The low levels of Li₂He₂H₄¹³⁺ as a piece of the square lattice

Nuclei 1–8, of charges 2, 1, 1, 3, 3, 1, 1, 2, are fixed in the xy plane at (0,1), (1,0), (1,1), (2,1), (3,1), (4,1), (4,2) and (5,1), in units of 0.5. An electron in ℝ³, at distances r₁, …, r₈ from them, has H = −½Δ − 2/r₁ − 1/r₂ − 1/r₃ − 3/r₄ − 3/r₅ − 1/r₆ − 1/r₇ − 2/r₈ in atomic units. Which levels lie below −8, and in what order?

Bounds are rounded outwards (lower ones down, upper ones up). Gaps come from the printed bounds.

The point group C₂h makes the sites within {1,8}, {2,7}, {3,6} and {4,5} equivalent. Its 4 symmetry sectors are named here by a function that belongs to each, about the centroid, (s) being the invariant one. The second level of (s) is called 2(s). One s orbital on each of the 8 sites spans 4×(s) and 4×(x), and the 24 p orbitals span 8×(s), 8×(x), 4×(z) and 4×(xz).

The table gives the distances Rᵢⱼ and, from their unrounded values, the potential of the other charges Zⱼ and ⟨H⟩ (rounded up) in each nucleus's own 1s orbital.
site | to 1 | to 2 | to 3 | to 4 | to 5 | to 6 | to 7 | to 8 | Σ Zⱼ/Rᵢⱼ | 1s energy
1 | 0 | 0.707 | 0.5 | 1 | 1.5 | 2 | 2.06 | 2.5 | 10.2 | −11.2
2 | 0.707 | 0 | 0.5 | 0.707 | 1.12 | 1.58 | 1.80 | 2.06 | 13.9 | −9.60
3 | 0.5 | 0.5 | 0 | 0.5 | 1 | 1.5 | 1.58 | 2 | 17.3 | −10.1
4 | 1 | 0.707 | 0.5 | 0 | 0.5 | 1 | 1.12 | 1.5 | 14.6 | −18.0

By Birman–Schwinger, the levels below −(4)²/2 are as many as the eigenvalues above 4 of Σ ZᵢPᵢₙ/n, where Zᵢ is site i's charge and Pᵢₙ projects on its shell n of Sturmians (hydrogen orbitals with exponent 4) in the inner product of −½Δ + 8. Past shell N, replacing 1/n by 0 can only lower that count, and by 1/(N+1) only raise it. The larger count is finite once 14/(N+1) < 4, from N = 3 on. Interval arithmetic gives these numbers of levels in each sector, and of states in all:
N | (s) | (x) | (z) | (xz) | states | time
2 | ≥1 | ≥1 | ≥0 | ≥0 | ≥2 | 20 ms
3 | 2–8 | 1–7 | 0–2 | 0–2 | 3–19 | 60 ms
4 | 2–5 | 2–4 | 1 | 0–1 | 5–11 | 80 ms
6 | 4 | 3 | 1 | 0–1 | 8–9 | 0.2 s
8 | 4 | 3 | 1 | 1 | 9 | 0.7 s
So exactly 9 states, not counting spin, lie below −8.

Moving the exponent from 4 until a count changes encloses each level E.
level | N=4 (0.5 s) | N=6 (0.9 s) | N=10 (7.3 s) | functions | last gap/(−E)
1(s) | [−20.5, −17.2] | [−19.83, −19.06] | [−19.67, −19.54] | 880 | 0.7%
2(s) | [−13.6, −9.4] | [−12.7, −11.2] | [−12.42, −12.27] | 880 | 1%
3(s) | [−10.2, −7.0] | [−9.29, −8.42] | [−9.101, −9.006] | 880 | 1%
4(s) | [−9.43, −6.55] | [−8.83, −8.18] | [−8.687, −8.602] | 880 | 1%
1(x) | [−16.3, −12.6] | [−15.5, −14.4] | [−15.27, −15.14] | 880 | 0.9%
2(x) | [−12.4, −9.5] | [−11.29, −10.89] | [−11.215, −11.180] | 880 | 0.3%
3(x) | [−11.7, −6.7] | [−10.9, −8.6] | [−10.35, −10.03] | 880 | 3%
1(z) | [−11.3, −9.3] | [−10.98, −10.64] | [−10.926, −10.900] | 660 | 0.2%
1(xz) | [−9.11, −6.22] | [−8.57, −7.95] | [−8.472, −8.430] | 660 | 0.5%
Of 27 pairs of levels in different sectors, these columns order 13, 20 and 27. N = 10 proves 1(s) < 1(x) < 2(s) < 2(x) < 1(z) < 3(x) < 3(s) < 4(s) < 1(xz).

The first excitation, to 1(x), costs between 4.27 and 4.53.

With all lengths times 0.5, N = 10 gives 1(s) in [−30.564, −30.510], 1(x) in [−21.618, −21.564], 2(s) in [−15.67, −15.56], 2(x) in [−15.649, −15.633], 1(z) in [−15.254, −15.242], 3(x) in [−10.33, −10.22], 3(s) in [−11.418, −11.359], 4(s) in [−10.737, −10.706] and 1(xz) in [−10.344, −10.324]. So on the way 3(x) crosses 3(s) and 3(x) crosses 4(s).